Which of P, Q, G, T1 and T2 are needed: two C–H σ bonds and one C–Se σ bond of methaneselenol with its C–H5 bond stretched to 1.95 Å

Methaneselenol (CH₄Se, SMILES C[SeH]), with its C–H5 bond stretched from 1.09 to 1.95 Å. Bond lengths in Å: C–Se 1.96; C–H4 1.09. We keep 6 electrons in 6 localized RHF/def2-SVP orbitals, and freeze the other 38. Filled in the mean field: 1 = σ(C–H4), 2 = σ(C–Se), 3 = σ(C–H5). Empty: 4 = σ*(C–H5), 5 = σ*(C–Se), 6 = σ*(C–H4).

H = Σ h_pq E_pq + ½ Σ (pq|rs)(E_pq E_rs − δ_qr E_ps), where E_pq = a_p†a_q + b_p†b_q, and a and b annihilate up and down electrons. Our bounds are for this finite model, defined by these rounded integrals, with h_pq = h_qp, (pq|rs) = (qp|rs) = (rs|pq) and all others zero. Repulsion integrals under 12 were replaced by their mean field. All energies are in millihartree.
h11 = −2823, h22 = −2588, h33 = −2125, h44 = −2045, h55 = −1884, h66 = −1917, h12 = −156, h13 = −60, h14 = −42, h15 = −51, h16 = −260, h23 = −66, h24 = −40, h25 = −413, h26 = −52, h34 = −398, h35 = −28, h36 = −34, h45 = 21, h46 = 8, h56 = 12
(11|11) = 707, (11|22) = 382, (11|33) = 330, (11|44) = 379, (11|55) = 371, (11|66) = 637, (22|22) = 575, (22|33) = 310, (22|44) = 349, (22|55) = 485, (22|66) = 379, (33|33) = 464, (33|44) = 463, (33|55) = 293, (33|66) = 325, (44|44) = 501, (44|55) = 336, (44|66) = 374, (55|55) = 457, (55|66) = 369, (66|66) = 630
(12|12) = 16, (13|13) = 15, (14|14) = 23, (15|15) = 18, (16|16) = 151, (23|23) = 14, (24|24) = 16, (25|25) = 121, (26|26) = 16, (34|34) = 158, (35|35) = 12, (36|36) = 12, (45|45) = 18, (46|46) = 19, (56|56) = 18
(11|12) = 18, (11|25) = 110, (11|26) = 26, (11|34) = 121, (11|36) = 23, (11|45) = −28, (22|12) = 23, (22|15) = 26, (22|16) = 78, (22|25) = 61, (22|34) = 102, (22|35) = 21, (22|46) = −19, (33|13) = 20, (33|14) = 21, (33|16) = 59, (33|23) = 23, (33|24) = 20, (33|25) = 73, (33|34) = −17, (33|56) = −12, (44|13) = 16, (44|14) = 17, (44|16) = 82, (44|23) = 20, (44|24) = 16, (44|25) = 96, (44|56) = −12, (55|12) = 16, (55|15) = 18, (55|16) = 80, (55|25) = 55, (55|34) = 100, (55|35) = 15, (55|46) = −14, (66|25) = 113, (66|26) = 19, (66|34) = 120, (66|36) = 19, (66|45) = −23
(12|15) = 15, (12|26) = 12, (12|56) = 13, (13|14) = 18, (13|16) = 12, (13|46) = 13, (14|46) = 17, (15|26) = 12, (15|56) = 15, (16|25) = 45, (16|34) = 42, (23|24) = 14, (23|25) = 14, (23|45) = 12, (24|45) = 15, (25|34) = 48, (26|56) = 15, (34|45) = −12, (36|46) = 14

We want the energy E of the lowest singlet to within 0.7. In which order should the standard conditions be added, and which make others redundant? The variational 2-RDM (two-electron reduced density matrix) lower bound, or bootstrap, is a semidefinite program. Its unknowns are the one- and two-body moments (expectation values), and it minimizes ⟨H⟩ under conditions that the true state meets. The moments that it finds, the minimizer, need not be those of any state. They can be taken real, and averaged over spin rotations. They obey the sum rules ⟨N⟩ = 6, ⟨E_pq N⟩ = 6⟨E_pq⟩ and ⟨S²⟩ = 0, with ⟨b_p†a_q S₊⟩ = 0 since S₊ = Σ a_p†b_p annihilates a singlet. The usual conditions are ⟨O†O⟩ ≥ 0 for every O that removes two electrons (the P condition), adds two (Q) or moves one (G), and each splits into a singlet and a triplet block by the spin of O. We start with Q alone. We leave aside doublet T2, which is by far the largest block. At each step we try several further conditions, and keep the cheapest that meets the target, or else the cheapest that gains at least nine tenths as much as the best.

For orbital 1, say, α1 = a1†a1, β1 = b1†b1, α1′ = 1 − α1, n1 = E11, m1 = 2 − n1, S1 is its spin, and z1, s1 and d1 project on zero, single and double occupation. A configuration lists the number of electrons in each orbital. The upper bound comes from a trial state, here the lowest singlet eigenvector, at −9407.585. Its main configurations, with their weights rounded down, are 222000 91.0%, 220200 6.4%, 202020 0.86%, 022002 0.66%, 211110 0.30%, 112011 0.15%. Numbers are computed in floating point unless they are called proved. Proved bounds are rounded outwards. Unproved energies and gains can be off by 1 in their last digit, as we round them so that they add up. Working uses the printed numbers, an expectation value given without working uses the unrounded moments, and a 0 may be a small number rounded.

Step 1. Q alone gives −10541.525, which leaves a gap of 1133.940. We show a few of the moments, rounded, in units of 10⁻³. We mostly pick ones that differ a lot from the trial state's, or that a test below depends on.
moment | meaning | trial state | minimizer
d5 | σ*(C–Se) doubly occupied | 10 | −1357
d6 | σ*(C–H4) doubly occupied | 8 | −1917
n6 | electrons in σ*(C–H4) | 18 | −922
n5n6 | electrons in σ*(C–Se) times electrons in σ*(C–H4) | 2 | 5160
S5·S6 | spin correlation of σ*(C–Se) and σ*(C–H4) | −1 | −1753
E54 | an electron from σ*(C–H5) to σ*(C–Se) | 5 | −1082
E61E52 | electrons from σ(C–H4) to σ*(C–H4) and from σ(C–Se) to σ*(C–Se) | −73 | −1634
Against the trial state, the minimizer changes the terms of H that move no electrons by −917.79. Among the others, it saves most on moving two electrons from σ(C–H4) and σ(C–Se) to σ*(C–Se) and σ*(C–H4) (−132.58), then an electron from σ*(C–H5) to σ*(C–Se) (−73.74), then an electron from σ(C–Se) to σ*(C–Se) (−61.17).
With K = n4 + n5 + n6 electrons excited, ⟨K(K − 1)⟩/⟨K⟩ would be 1 for double excitations alone. It is 1.08 in the trial state and 2.97 in the minimizer, whose excitations come in larger bunches.

To find the numbered tests, we scan thousands of simple inequalities at the minimizer, and pick a few that it breaks, favouring short ones with a large estimated gain.

(1) This tests a diagonal element of P on σ*(C–H4), with u = a6b6.
⟨u†u⟩ = ⟨α6β6⟩ = ⟨d6⟩ = −1917, which is impossible. The trial state gives 7.5.

(2) X = m1 − n6, or 2 less the electrons in σ(C–H4) and σ*(C–H4), takes integer values, so X² ≥ X.
⟨X⟩ = ⟨m1 − n6⟩ = 72 − (−922) = 994
⟨X²⟩ = ⟨m1 + n6 + 2 z1 + 2 d6 − 2 m1n6⟩ = 72 + (−922) + 2(0) + 2(−1917) − 2(140) = −4964
⟨½X(X − 1)⟩ = ½(−4964) − ½(994) = −2979, which is impossible. The trial state gives 0.6.

Erdahl's T1 condition is ⟨O†O + OO†⟩ ≥ 0 for any sum O of products of three annihilators. The three-body terms cancel. T2 is like T1, but for products of a creator followed by two annihilators. Doublet or quartet limits O to that spin.
A condition's cost is its number of Lagrange multipliers: one for an equation or inequality, and r(r + 1)/2 for each spin block with r rows, which makes 2034 for P, Q and G. Its least eigenvalue is that of its matrix at the current minimizer, in the moments' units, with a row for each distinct product of operators. Its gain is the rise in the bound when we add it and solve again.
condition | cost | least eigenvalue | gain
singlet P | 231 | −1925 | 924.253
triplet P | 120 | −498 | 468.159
singlet G | 666 | −5840 | 1119.062
triplet G | 666 | −2922 | 965.108
doublet T1 | 2485 | −1959 | 1076.740
quartet T1 | 210 | −500 | 476.532
quartet T2 | 4095 | −2924 | 1066.074
We keep singlet G, and the gap falls to 14.878.

Step 2.
moment | meaning | trial state | minimizer
z1 | σ(C–H4) empty | 8 | 20
n4n5 | electrons in σ*(C–H5) times electrons in σ*(C–Se) | 7 | 53
S1·S6 | spin correlation of σ(C–H4) and σ*(C–H4) | −2 | −8
S4·S5 | spin correlation of σ*(C–H5) and σ*(C–Se) | −1 | −27
E61² | a pair from σ(C–H4) to σ*(C–H4) | −171 | −269
⟨K(K − 1)⟩/⟨K⟩ is 1.75, against 1.08 in the trial state.

(3) This tests a diagonal element of T2 on σ(C–H4) and σ*(C–H4), with u = b1†a1a6, writing (u,v) for ⟨u†v + vu†⟩.
(u,u) = ⟨α1β1′α6 + α1′β1α6′⟩ = ⟨½ m1 − z1 + ⅔ S1·S6⟩ = ½(30) − 20 + ⅔(−8) ≈ −10.3, which is impossible. The trial state gives 0.5.

(4) Let T = S1 + S2 + S6, the spin of σ(C–H4), σ(C–Se) and σ*(C–H4), and X = s6 − s1 − s2. If just 6 is singly occupied, X = 1 and a spin is left over, so T² ≥ ¾. Otherwise X ≤ 0. So T² ≥ ¾X.
⟨T² − ¾X⟩ = ⟨(3/2) s1 + (3/2) s2 + 2 S1·S2 + 2 S1·S6 + 2 S2·S6⟩ = (3/2)(−9) + (3/2)(−5) + 2(1) + 2(−8) + 2(3) = −29, which is impossible. The trial state gives 8.2.

condition | cost | least eigenvalue | gain
singlet P | 231 | −59 | 5.740
triplet P | 120 | −5.4 | 1.721
triplet G | 666 | −22 | 8.115
doublet T1 | 2485 | −60 | 12.535
quartet T1 | 210 | −4.1 | 1.573
quartet T2 | 4095 | −52 | 12.817
We keep doublet T1, and the gap falls to 2.343.

Step 3. The unit is now 10⁻⁴.
moment | meaning | trial state | minimizer
d6 | σ*(C–H4) doubly occupied | 75 | 31
m1n4 | holes in σ(C–H4) times electrons in σ*(C–H5) | 52 | 158
m1n5 | holes in σ(C–H4) times electrons in σ*(C–Se) | 30 | 138
E52² | a pair from σ(C–Se) to σ*(C–Se) | −1944 | −2024
E61² | a pair from σ(C–H4) to σ*(C–H4) | −1706 | −1813

(5) This tests the amplitude for moving a pair from σ(C–H4) to σ*(C–H4) with the P operators u = a6b6 and v = a1b1.
⟨u†u⟩ = ⟨α6β6⟩ = ⟨d6⟩ = 31
⟨v†v⟩ = ⟨α1β1⟩ = ⟨1 − m1 + z1⟩ = 10000 − 230 + 88 = 9858
⟨u†v⟩ = ⟨a6†b6†b1a1⟩ = ⟨½ E61²⟩ = ½(−1813) = −906.5
For O = 12u + v, ⟨O†O⟩ = 144(31) + 9858 + 24(−906.5) = −7434, which is impossible. The trial state gives 248.

condition | cost | least eigenvalue | gain
singlet P | 231 | −58 | 1.125
triplet P | 120 | −13 | 0.554
triplet G | 666 | −43 | 1.264
quartet T1 | 210 | −1.3 | 0.003
quartet T2 | 4095 | −13 | 0.531
The last addition has cut the gain of quartet T1 from 1.573 to 0.003. We keep triplet G, and the gap falls to 1.079.

Step 4.
moment | meaning | trial state | minimizer
m1n4 | holes in σ(C–H4) times electrons in σ*(C–H5) | 52 | 75
m1n5 | holes in σ(C–H4) times electrons in σ*(C–Se) | 30 | 50
m2m3 | holes in σ(C–Se) times holes in σ(C–H5) | 71 | 45
E52E43 | electrons from σ(C–Se) to σ*(C–Se) and from σ(C–H5) to σ*(C–H5) | −1080 | −1157
E61E43 | electrons from σ(C–H4) to σ*(C–H4) and from σ(C–H5) to σ*(C–H5) | −753 | −904
Against the trial state, the minimizer changes the terms of H that move no electrons by +1.74. Among the others, it saves most on moving two electrons from σ(C–H4) and σ(C–H5) to σ*(C–H5) and σ*(C–H4) (−1.27), then two electrons from σ(C–Se) and σ(C–H5) to σ*(C–H5) and σ*(C–Se) (−0.74), then a pair from σ(C–Se) to σ*(C–Se) (−0.46).

condition | cost | least eigenvalue | gain
singlet P | 231 | −7.2 | 0.085
triplet P | 120 | −0.78 | 0.008
quartet T1 | 210 | −1.4 | 0.018
quartet T2 | 4095 | −2.9 | 0.119
The last addition has raised the gain of quartet T1 from 0.003 to 0.018. We keep quartet T2, and the gap falls to 0.960.

Step 5.
moment | meaning | trial state | minimizer
m2m3 | holes in σ(C–Se) times holes in σ(C–H5) | 71 | 45
m2n4 | holes in σ(C–Se) times electrons in σ*(C–H5) | 75 | 53
m3n5 | holes in σ(C–H5) times electrons in σ*(C–Se) | 76 | 56
E52E43 | electrons from σ(C–Se) to σ*(C–Se) and from σ(C–H5) to σ*(C–H5) | −1080 | −1154
E61E43 | electrons from σ(C–H4) to σ*(C–H4) and from σ(C–H5) to σ*(C–H5) | −753 | −898

condition | cost | least eigenvalue | gain
singlet P | 231 | −4.1 | 0.034
triplet P | 120 | −0.48 | 0.004
quartet T1 | 210 | −0.45 | 0.002
We keep singlet P, and the gap falls to 0.926.

We stop here, at our limit of five steps.

The bound falls short of the target.

T2′ extends T2 by letting each of its two squares add its own single annihilators, on any of the same orbitals, to O.
We are left with singlet Q, triplet Q, singlet G, doublet T1, triplet G, quartet T2 and singlet P, which cost 8494 and leave 0.926. For comparison, P, Q and G leave 3.490, and all nine blocks leave 0.923. Adding all of T2′ to those, at a cost of 30201, would leave 0.121.

For the conditions that we kept, the Lagrange multipliers write H as a constant plus terms with nonnegative expectation values (a sum-of-squares certificate, too long to print). Rounding them and the trial state, checking in exact arithmetic and rounding the result outwards proves −9408.512 ≤ E ≤ −9407.585.
Evaluating the certificate in the trial state shows where the remaining gap is, rounded so as to add up: 0.051 in singlet Q, 0.010 in triplet Q, 0.540 in singlet G, 0.127 in doublet T1, 0.062 in triplet G, 0.112 in quartet T2 and 0.024 in singlet P.